The low levels of He₂H₆⁹⁺ as a staggered trigonal dumbbell

Nucleus 1 (charge 2) is at (0,0,0.48); nucleus 2 (charge 2) is at (0,0,−0.48); nuclei 3–5 (charge 1) are at height z = 0.96, 0.48 from the z axis, at azimuths 0°, 120° and 240°; nuclei 6–8 (charge 1) are at height z = −0.96, 0.48 from the z axis, at azimuths 60°, 180° and 300°. They are held fixed. An electron in ℝ³, at distances r₁, …, r₈ from them, has H = −½Δ − 2/r₁ − 2/r₂ − 1/r₃ − … − 1/r₈ in atomic units. Which levels lie below −4.5, and in what order?

Bounds are rounded outwards (lower ones down, upper ones up). Gaps come from the printed bounds.

The point group D₃d makes the sites within {1,2} and {3–8} equivalent. Its 6 symmetry sectors are named here by a function that belongs to each, about the centroid, (s) being the invariant one and φ the azimuth; (x,y) and (xy) are 2-fold. The second level of (s) is called 2(s). One s orbital on each of the 8 sites spans 2×(s), (x,y), 2×(z) and (xy), and the 24 p orbitals span 3×(s), 4×(x,y), 3×(z), 4×(xy), (sin 3φ) and (z sin 3φ).

The table gives the distances Rᵢⱼ and, from their unrounded values, the potential of the other charges Zⱼ and ⟨H⟩ (rounded up) in each nucleus's own 1s orbital.
site | to 1 | to 2 | to 3 | to 4 | to 5 | to 6 | to 7 | to 8 | Σ Zⱼ/Rᵢⱼ | 1s energy
1 | 0 | 0.96 | 0.679 | 0.679 | 0.679 | 1.52 | 1.52 | 1.52 | 8.48 | −9.64
3 | 0.679 | 1.52 | 0 | 0.831 | 0.831 | 1.98 | 2.15 | 1.98 | 8.15 | −6.30

By Birman–Schwinger, the levels below −(3)²/2 are as many as the eigenvalues above 3 of Σ ZᵢPᵢₙ/n, where Zᵢ is site i's charge and Pᵢₙ projects on its shell n of Sturmians (hydrogen orbitals with exponent 3) in the inner product of −½Δ + 4.5. Past shell N, replacing 1/n by 0 can only lower that count, and by 1/(N+1) only raise it. The larger count is finite once 10/(N+1) < 3, from N = 3 on. Interval arithmetic gives these numbers of levels in each sector, and of states in all:
N | (s) | (x,y) | (z) | (xy) | others | states | time
2 | ≥1 | ≥0 | ≥1 | ≥0 | ≥0 | ≥2 | 10 ms
3 | 1–4 | 1–2 | 1–2 | 0–2 | 0 | 4–14 | 40 ms
4 | 2–3 | 1 | 1–2 | 0–1 | 0 | 5–9 | 40 ms
6 | 3 | 1 | 1–2 | 1 | 0 | 8–9 | 80 ms
8 | 3 | 1 | 2 | 1 | 0 | 9 | 0.2 s
So exactly 9 states, not counting spin, lie below −4.5.

Moving the exponent from 3 until a count changes encloses each level E.
level | N=4 (0.2 s) | N=8 (0.4 s) | N=13 (3.6 s) | functions | last gap/(−E)
1(s) | [−10.68, −9.78] | [−10.482, −10.419] | [−10.467, −10.453] | 640 | 0.1%
2(s) | [−6.53, −4.73] | [−6.192, −6.113] | [−6.177, −6.165] | 640 | 0.2%
3(s) | [−5.20, −4.02] | [−4.898, −4.819] | [−4.880, −4.866] | 640 | 0.3%
1(x,y) | [−6.51, −5.79] | [−6.359, −6.326] | [−6.3533, −6.3496] | 1089 | 0.06%
1(z) | [−9.44, −7.77] | [−9.145, −9.059] | [−9.126, −9.107] | 640 | 0.2%
2(z) | [−5.47, −3.13] | [−4.83, −4.65] | [−4.784, −4.752] | 640 | 0.7%
1(xy) | [−5.59, −3.91] | [−5.238, −5.153] | [−5.2218, −5.2120] | 1089 | 0.2%
Of 17 pairs of levels in different sectors, these columns order 11, 16 and 17. N = 13 proves 1(s) < 1(z) < 1(x,y) < 2(s) < 1(xy) < 3(s) < 2(z).

The first excitation, to 1(z), costs between 1.32 and 1.36.

With all lengths times 2, N = 13 gives 1(s) in [−6.378, −6.329], 1(z) in [−6.099, −6.041], 1(x,y) in [−4.1875, −4.1784], 2(s) in [−4.455, −4.439], 1(xy) in [−3.929, −3.910], 3(s) in [−3.593, −3.536] and 2(z) in [−4.077, −4.018]. So on the way 1(x,y) crosses 2(s), 1(xy) crosses 2(z) and 3(s) crosses 2(z).